Temple's bound for HeH₄⁵⁺ as a piece of the body-centred cubic lattice

Nuclei 1–5, of charges 1, 1, 1, 1, 2, are fixed at (0,0,1), (1,1,0), (1,1,2), (2,2,3) and (3,3,4), in units of 1/√3. An electron in ℝ³, at distances r₁, …, r₅ from them, has H = −½Δ − 1/r₁ − 1/r₂ − 1/r₃ − 1/r₄ − 2/r₅ in atomic units. We enclose its ground energy E from a trial function's mean ⟨H⟩ and variance σ².

Bounds are rounded outwards (lower ones down, upper ones up), and gaps come from the printed numbers. Each basis's ⟨H⟩ and Eckart's numerator are rounded up, and ρ and Eckart's denominator down.

The point group is Cs, and no two sites are equivalent. The distances, which the sums use unrounded, are
site | to 1 | to 2 | to 3 | to 4 | to 5 | others' charge/distance, summed | ⟨H⟩ in its 1s orbital
1 | 0 | 1 | 1 | 2 | 3 | 3.17 | −3.09
2 | 1 | 0 | 1.15 | 1.91 | 2.83 | 3.10 | −3.10
3 | 1 | 1.15 | 0 | 1 | 2 | 3.87 | −3.58
4 | 2 | 1.91 | 1 | 0 | 1 | 4.02 | −3.65
5 | 3 | 2.83 | 2 | 1 | 0 | 2.19 | −4.13

The ground state has no node, so the group leaves it unchanged, and all trial functions below are invariant too. If ρ is at most the next level of that symmetry, then ⟨(H−E)(H−ρ)⟩ ≥ 0, so E ≥ ⟨H⟩ − σ²/(ρ − ⟨H⟩) once ⟨H⟩ < ρ. Birman–Schwinger with N Sturmian shells on each of the 5 sites and a bounded tail certifies these floors under the first three such levels:
N | lowest | second | third | time
2 | −5.78 | −4.69 | −3.98 | 20 ms
4 | −4.70 | −4.04 | −3.08 | 30 ms
6 | −4.54 | −3.93 | −2.90 | 70 ms
8 | −4.51 | −3.90 | −2.86 | 0.3 s
11 | −4.486 | −3.881 | −2.838 | 3.1 s
So take ρ = −3.89.

As a first trial function u, add up
2e^(−3r₁²);
e^(−3r₂²);
4e^(−3r₃²);
3e^(−0.4r₄²) + 6e^(−3r₄²);
10e^(−3r₅²).
With T = −½Δ and V = T − H, normalized u has ⟨T⟩ = 1.639, ⟨V⟩ = 5.979, ‖Tu‖² = 8.31, 2⟨Tu,Vu⟩ = 29.37 and ⟨V²⟩ = 43.83. So ⟨H⟩ is in [−4.340, −4.339] and σ² = ‖Hu‖² − ⟨H⟩² ≈ 8.31 − 29.37 + 43.83 − 18.83, from unrounded integrals, is at most 3.95, which gives E ≥ −4.340 − 3.95/0.449 ≥ −13.2.

Now give each site Gaussians with exponents 0.08×2.5ʲ, j = 0–31 for s, 1–10 for p, 1–6 for d and 2–4 for f, and keep their combinations of that symmetry; the interval integrals take 9.2 s. Temple uses the Ritz vector, and Lehmann's bound is Temple's maximized over the basis, which grows in j or in angular momentum, whichever gives the smaller σ². The split is the percentage of σ² within 0.06 of a site, from 0.06 to 0.6, and beyond 0.6 (uncertified).
basis | size | ⟨H⟩ | σ² ≤ | split | Temple | Lehmann | its gap/(−E)
s, j≤3 | 20 | −4.324 | 2.64 | 35/54/11 | −10.41 | −8.69 | 98%
s, j≤6 | 35 | −4.457 | 2.10 | 82/16/2 | −8.17 | −6.22 | 39%
s, j≤10 | 55 | −4.461 | 0.495 | 80/15/5 | −5.33 | −4.99 | 12%
s, j≤15 | 80 | −4.461 | 0.138 | 33/50/17 | −4.71 | −4.67 | 4.7%
sp, j≤15 | 180 | −4.4735 | 0.0499 | 87/10/3 | −4.560 | −4.531 | 1.3%
sp, j≤20 | 205 | −4.4735 | 0.0112 | 41/45/14 | −4.493 | −4.492 | 0.41%
spd, j≤20 | 295 | −4.47385 | 0.00449 | 97/2/1 | −4.4816 | −4.4806 | 0.15%
spd, j≤25 | 320 | −4.473855 | 0.000613 | 74/17/9 | −4.47491 | −4.47483 | 0.022%
spd, j≤31 | 350 | −4.473855 | 0.000202 | 21/53/26 | −4.47421 | −4.47415 | 0.0066%
spdf, j≤31 | 410 | −4.473857 | 0.000130 | 27/51/22 | −4.47408 | −4.47406 | 0.0045%
In the last row Temple's bound is 0.000130/0.584 ≈ 0.00022 under ⟨H⟩, and beats the Sturmian floor −4.486.

Raising the top exponent from 7.3×10⁶ to 7.1×10⁸ divides σ² by 7.3 and lifts Temple's bound by 0.0067, while the unrounded ⟨H⟩ moves by less than 10⁻⁹. A missing cusp costs variance in proportion to (charge × ψ)² at the site. The best ψ has |ψ| = 0.17 at {1}, |ψ| = 0.16 at {2}, |ψ| = 0.43 at {3}, |ψ| = 0.71 at {4} and |ψ| = 1.2 at {5}, which, counting every site, predicts shares of <1%, <1%, 3%, 8% and 89%; within 0.06 of the sites, the row spd, j≤20 has <1%, <1%, 3%, 8% and 89%. In the row s, j≤6, Lehmann's vector cuts Temple's error, measured from −4.473857, 2.1-fold although only 70% of it is the wanted state; 29% is the last row's second Ritz state, at −3.87.

Leaving out some of the 410 functions moves the two unrounded bounds as follows:
left out | ⟨H⟩ rises by | Lehmann falls by
j>10 | 2.0×10⁻⁵ | 0.31
exponents up to 0.2 | 8.3×10⁻⁶ | 7.8×10⁻⁵
p | 0.00094 | 0.030
d | 0.00023 | 0.0082
f | 2.1×10⁻⁶ | 9.4×10⁻⁵
those on {1} | 0.00054 | 0.0020
those on {2} | 0.00070 | 0.0022
those on {3} | 0.0038 | 0.0096
those on {4} | 0.012 | 0.60
those on {5} | 0.077 | 0.044

The second level's floor from N = 2, −4.69, is under E itself and can't serve as ρ. With ρ = −4.04 from N = 4, Temple's last gap would be 0.00030 in place of 0.00022. Lehmann's method with two levels under ρ = −2.84 gives E ≥ −4.47393. Its floor for the second level of this symmetry, with the second Ritz value, puts that level in [−3.870655, −3.870587], which is [0.60320, 0.60335] above E. By Eckart's inequality, at most (⟨H⟩ − E)/(ρ − E) ≤ 7.3×10⁻⁵/0.583 ≤ 0.00013 of the last Ritz vector's squared norm lies outside the true state. Altogether −4.47393 ≤ E ≤ −4.473857.